Ground-state bootstrap of an anharmonic well in a magnetic field

A spinless particle of unit mass and charge moves in ℝ², with ħ = 1, in a uniform field B = 2 across the plane. H = ½(p − A)² + V, with A = ½B(−y, x) and
  V = 3(x² + y²) + (x² + y²)² − 3x²y² − x².
Bound the ground energy E₀ on both sides.

Bounds, including those on V and trial energies, are rounded outwards (lower ones down, upper ones up). Widths and growth factors come from the printed numbers, and keep two significant digits.

Expanded,
  H = 0.5p_x² + 0.5p_y² − xp_y + yp_x + x⁴ − x²y² + y⁴ + 2.5x² + 3.5y².
Means are averaged over the symmetries (x, y) → (−x, −y); y → −y with complex conjugation. The equations of motion are
  i[H, x] = p_x + y
  i[H, y] = p_y − x
  i[H, p_x] = p_y − 4x³ + 2xy² − 5x
  i[H, p_y] = −p_x + 2x²y − 4y³ − 7y
and stationarity gives
  O = xy: ⟨xp_y⟩ + ⟨yp_x⟩ − ⟨x²⟩ + ⟨y²⟩ = 0
  O = xp_x: ⟨p_x²⟩ + ⟨xp_y⟩ + ⟨yp_x⟩ − 4⟨x⁴⟩ + 2⟨x²y²⟩ − 5⟨x²⟩ = 0
  O = yp_y: ⟨p_y²⟩ − ⟨xp_y⟩ − ⟨yp_x⟩ + 2⟨x²y²⟩ − 4⟨y⁴⟩ − 7⟨y²⟩ = 0
No operator lowers the ground energy, so ⟨O†[H, O]⟩ ≥ 0:
  O = x − iy: −⟨xp_y⟩ + ⟨yp_x⟩ + ⟨x²⟩ + ⟨y²⟩ + 1 ≥ 0
  O = p_x + ip_y: −⟨p_x²⟩ − ⟨p_y²⟩ + 4⟨x³p_y⟩ + 2⟨x²yp_x⟩ − 2⟨xy²p_y⟩ − 4⟨y³p_x⟩ + 5⟨xp_y⟩ − 7⟨yp_x⟩ + 5⟨x²⟩ + 5⟨y²⟩ + 6 ≥ 0
  O = p_x − ip_y: ⟨p_x²⟩ + ⟨p_y²⟩ − 4⟨x³p_y⟩ − 2⟨x²yp_x⟩ + 2⟨xy²p_y⟩ + 4⟨y³p_x⟩ − 5⟨xp_y⟩ + 7⟨yp_x⟩ + 5⟨x²⟩ + 5⟨y²⟩ + 6 ≥ 0
  O = p_x − ix: −⟨p_x²⟩ + ⟨xp_y⟩ − ⟨yp_x⟩ − 4⟨x⁴⟩ + 2⟨x²y²⟩ + ⟨x²⟩ − ⟨y²⟩ + 3 ≥ 0
  O = p_y − iy: −⟨p_y²⟩ + ⟨xp_y⟩ − ⟨yp_x⟩ + 2⟨x²y²⟩ − 4⟨y⁴⟩ − ⟨x²⟩ − ⟨y²⟩ + 4 ≥ 0
Products of x and p are Weyl-ordered.

The lowest Landau level and V ≥ −0.001, which a sum of squares proves, give E₀ ≥ 0.999. With mixed moments, H equals 2.47 + Σ v†Gv, where the positive pivots of G's Gaussian elimination show that it is a sum of squares:
  v = (y², x², 1), G = [1, −0.5, −0.075; −0.5, 1, −0.125; −0.075, −0.125, 0.05], pivots ≈ 1.0, 0.75, 0.0092
    v†Gv = x⁴ − x²y² + y⁴ − 0.25x² − 0.15y² + 0.05
  v = (p_y, ip_x, iy, x), G = [0.5, −0.198, −1.35, −0.5; −0.198, 0.5, 0.5, 1.17; −1.35, 0.5, 3.65, 1.27; −0.5, 1.17, 1.27, 2.75], pivots ≈ 0.50, 0.42, 0.0022, 0.0090
    v†Gv = 0.5p_x² + 0.5p_y² − xp_y + yp_x + 2.75x² + 3.65y² − 2.52
So E₀ ≥ 2.47.

By themselves, squares O†O with O above weight 2 add nothing, since their leading terms can't cancel. They count in the rows that impose both ⟨O†O⟩ ≥ 0 and ⟨O†[H, O]⟩ ≥ 0. The weights are 1 for x and y and 2 for each momentum. The table has the least and greatest ⟨H⟩ that the constraints allow, for all O up to a weight, from exactly checked semidefinite duals. The width between them is relative to E₀ − min V ≈ 2.62.

constraints | free moments | lower | upper | width | seconds
squares only | 9 | 2.48 | none | — | 0.02
both, weight 2 | 7 | 2.48 | 2.84 | 0.14 | 0.05
both, weight 3 | 15 | 2.62028 | 2.6273 | 0.0027 | 0.08
both, weight 4 | 24 | 2.62062962 | 2.620656 | 1.0×10⁻⁵ | 0.2
both, weight 5 | 39 | 2.62063057 | 2.62063059 | 7.6×10⁻⁹ | 0.8

A trial state with 46 oscillator states a mode gives E₀ ≤ 2.62063058. With constraints left out at weight 3, each bound's distance from the opposite end of the best interval, [2.62063057, 2.62063058], grows by the factor in brackets:

restriction | lower | upper
momenta appear in no product | 2.6183 (×6.6) | 2.84 (×33)
no O above weight 2 mixes variables | 2.6148 (×17) | 2.634 (×2.0)
⟨O†[H, O]⟩ ≥ 0 only to weight 2, stationarity kept | 2.48 (×400) | 2.84 (×33)
⟨O†O⟩ only to weight 2 | 2.48 (×400) | 2.84 (×33)

With ⟨H⟩ at most the trial state's energy, the constraints bound other means, beside uncertified values.

mean of | certified at weight 3 | an optimum with squares only
L = xp_y − yp_x | [0.00210, 0.00263] | 0.0028
x² + y² | [0.36260, 0.36313] | 0.40
x² − y² | [0.02307, 0.02392] | 0.033
(x² + y²)² | [0.2570, 0.2593] | 0.16

The trial states (x + iy)ᵐ exp(−(x² + y²)/4v) have energies
  m = 0: 0.25/v + 6v + 5v² ≤ 2.631 at v = 0.18
  m = 1: 0.5/v − 1 + 12v + 15v² ≤ 4.415 at v = 0.17
At B = 0, weight 3 and a trial state put the ground energy in [2.43428, 2.43474], so the diamagnetic shift is in [0.185890, 0.186351]. In other fields, at weight 3:

B | E₀ | ⟨xp_y − yp_x⟩
1 | [2.4818, 2.4897] | [0.0002, 0.0030]
3 | [2.8379, 2.8440] | [0.0021, 0.0060]
4 | [3.1199, 3.1250] | [0.0028, 0.0071]